Two biased qubits with antisymmetric exchange, and one mode with anisotropic coupling

With Pauli matrices X, Y, Z and an untruncated oscillator a, in units of a's quantum,
H = 0.5(X₁ + X₂) − 0.5(X₁Z₂ − Z₁X₂) + a†a + [(X₁ + 0.5iY₁ + 0.5X₂ + 0.25iY₂)a† + h.c.].
Bound the ground energy E from below, by sums of squares and by constraints on the ground state's moments.

Bounds are rounded outwards (lower ones down, upper ones up). Gaps and percentages come from the printed numbers.

H is real. A Ritz state with up to 16 quanta gives E ≤ −3.39980449, which is S ≈ 1.99 below the uncoupled level at −1.414. Dropping the square A†A with A = X₁ + 0.5iY₁ + 0.5X₂ + 0.25iY₂ + a leaves −1.5625 + 0.5(X₁ + X₂) + Z₁ + 0.25Z₂ − X₁X₂ − 0.5(X₁Z₂ − Z₁X₂) − 0.25Y₁Y₂, so E ≥ −3.8332, a gap of 0.22 S.

Any other squares A†A may be dropped too, if what remains acts on the qubits alone. Letting A combine a, a† and qubit operators of the same symmetry gives −3.4248, closing 94% of that gap. Further terms in A, the best pair first, with the runners-up in brackets:
X₂a and X₂a†: −3.4100, 98% closed (in their place, the pair with Z₁a would reach about −3.4100 and that with Z₂a −3.4133).
iY₂a and iY₂a†: −3.40073, 99.8% closed (in their place, the pair with Z₂a would reach about −3.40073 and that with iX₁Y₂a −3.40370).

Pruned and rounded, such a certificate is H = R + Σ Qᵢⱼvᵢ†vⱼ, with Q positive semidefinite and given by its lower triangle:
v = (X₁, iY₁, Z₁, X₂, iY₂, Z₂, X₁Z₂, iY₁Z₂, a, a†),
Q = [1.032; 0.082, 0.459; −0.105, 0.408, 0.397; 0.49, 0.132, 0.036, 0.258; −0.13, 0.343, 0.34, 0.004, 0.306; −0.033, 0.133, 0.128, 0.008, 0.117, 0.047; 0.053, −0.209, −0.202, −0.017, −0.176, −0.067, 0.105; 0.036, −0.025, −0.029, 0.012, −0.027, −0.01, 0.015, 0.004; 0.883, 0.345, 0.164, 0.477, 0.104, 0.055, −0.084, 0.014, 0.925; 0.117, −0.155, −0.164, 0.023, −0.146, −0.055, 0.084, 0.014, 0, 0.075].
Expanding reproduces H's terms with oscillators, here up to adjoints:
X₁a: 0.883 + 0.117 = 1
iY₁a: −0.345 − 0.155 = −0.5
X₂a: 0.477 + 0.023 = 0.5
iY₂a: −0.104 − 0.146 = −0.25
a†a: 0.925 + 0.075 = 1
Z₁a: 0.164 − 0.164 = 0
Z₂a: 0.055 − 0.055 = 0
X₁Z₂a: −0.084 + 0.084 = 0
iY₁Z₂a: −0.014 + 0.014 = 0
What remains is R = −2.683 − 0.182X₁ + 0.194Z₁ + 0.266X₂ − 0.048Z₂ − 0.628X₁X₂ − 0.376X₁Z₂ − 0.71Y₁Y₂ + 0.428Z₁X₂ − 0.602Z₁Z₂, whose lowest eigenvalue gives E ≥ −3.455. This short version closes 87% of the first gap.

Allowing every A that is linear in the oscillator is the same as minimizing ⟨H⟩ over moments of degree 2 with all ⟨A†A⟩ ≥ 0, and gives −3.39980460. An eigenstate also has ⟨[H, O]⟩ = 0.
A ground state has ⟨O†[H, O]⟩ ≥ 0 as well, since O cannot lower its energy. One case limits the fourth moment:
O = a²: ⟨2X₁a†²a + iY₁a†²a + X₂a†²a + 0.5iY₂a†²a + 2a†²a²⟩ ≤ 0.

In the table O runs over the products whose commutator fits the degree, and ⟨Oᵢ†[H, Oⱼ]⟩ is a positive matrix.
constraints | moments | lower bound | gap/S | time
degree 2: squares | 51 | −3.39980460 | 5.5e-8 | 20 ms
and [H, O] | 51 | −3.39980456 | 3.5e-8 | 20 ms
and O†[H, O] | 51 | −3.39980456 | 3.5e-8 | 50 ms
degree 4: squares alone | 125 | −3.39980460 | 5.5e-8 | 30 ms
and O†[H, O] for O = a² | 125 | −3.39980459 | 5.0e-8 | 50 ms
and [H, O] | 125 | −3.39980454 | 2.5e-8 | 50 ms
and O†[H, O] | 125 | −3.39980452* | 1.5e-8 | 0.3 s
*Proved, but the solver was too inaccurate to tell whether these constraints give more.
Squares of degree 4 alone gain nothing, as their quartic terms cannot cancel. The solver's residuals are bounded with the ground state's ‖aᵏψ‖ ≤ 2.25ᵏ, which follows from taking those powers for O. Maximizing ⟨H⟩ under the last row's constraints gives E ≤ −3.3998044 with no trial state.

With ⟨H⟩ held below the Ritz bound, the sixth row encloses these moments of the equal mixture of ground states:
moment | first row's optimum (uncertified) | proved
⟨X₁⟩ | −0.986 | [−0.9858, −0.9857]
⟨X₂⟩ | −0.944 | [−0.9439, −0.9438]
⟨X₁Z₂⟩ | 0.277 | [0.2766, 0.2767]
⟨Z₁X₂⟩ | −0.111 | [−0.1109, −0.1108]
⟨X₁a⟩ | −1.436 | [−1.4356, −1.4355]
⟨iY₁a⟩ | 0.062 | [0.0617, 0.0618]
⟨X₂a⟩ | −1.405 | [−1.4048, −1.4047]
⟨iY₂a⟩ | 0.087 | [0.0869, 0.0870]
⟨a²⟩ | 2.085 | [2.0852, 2.0854]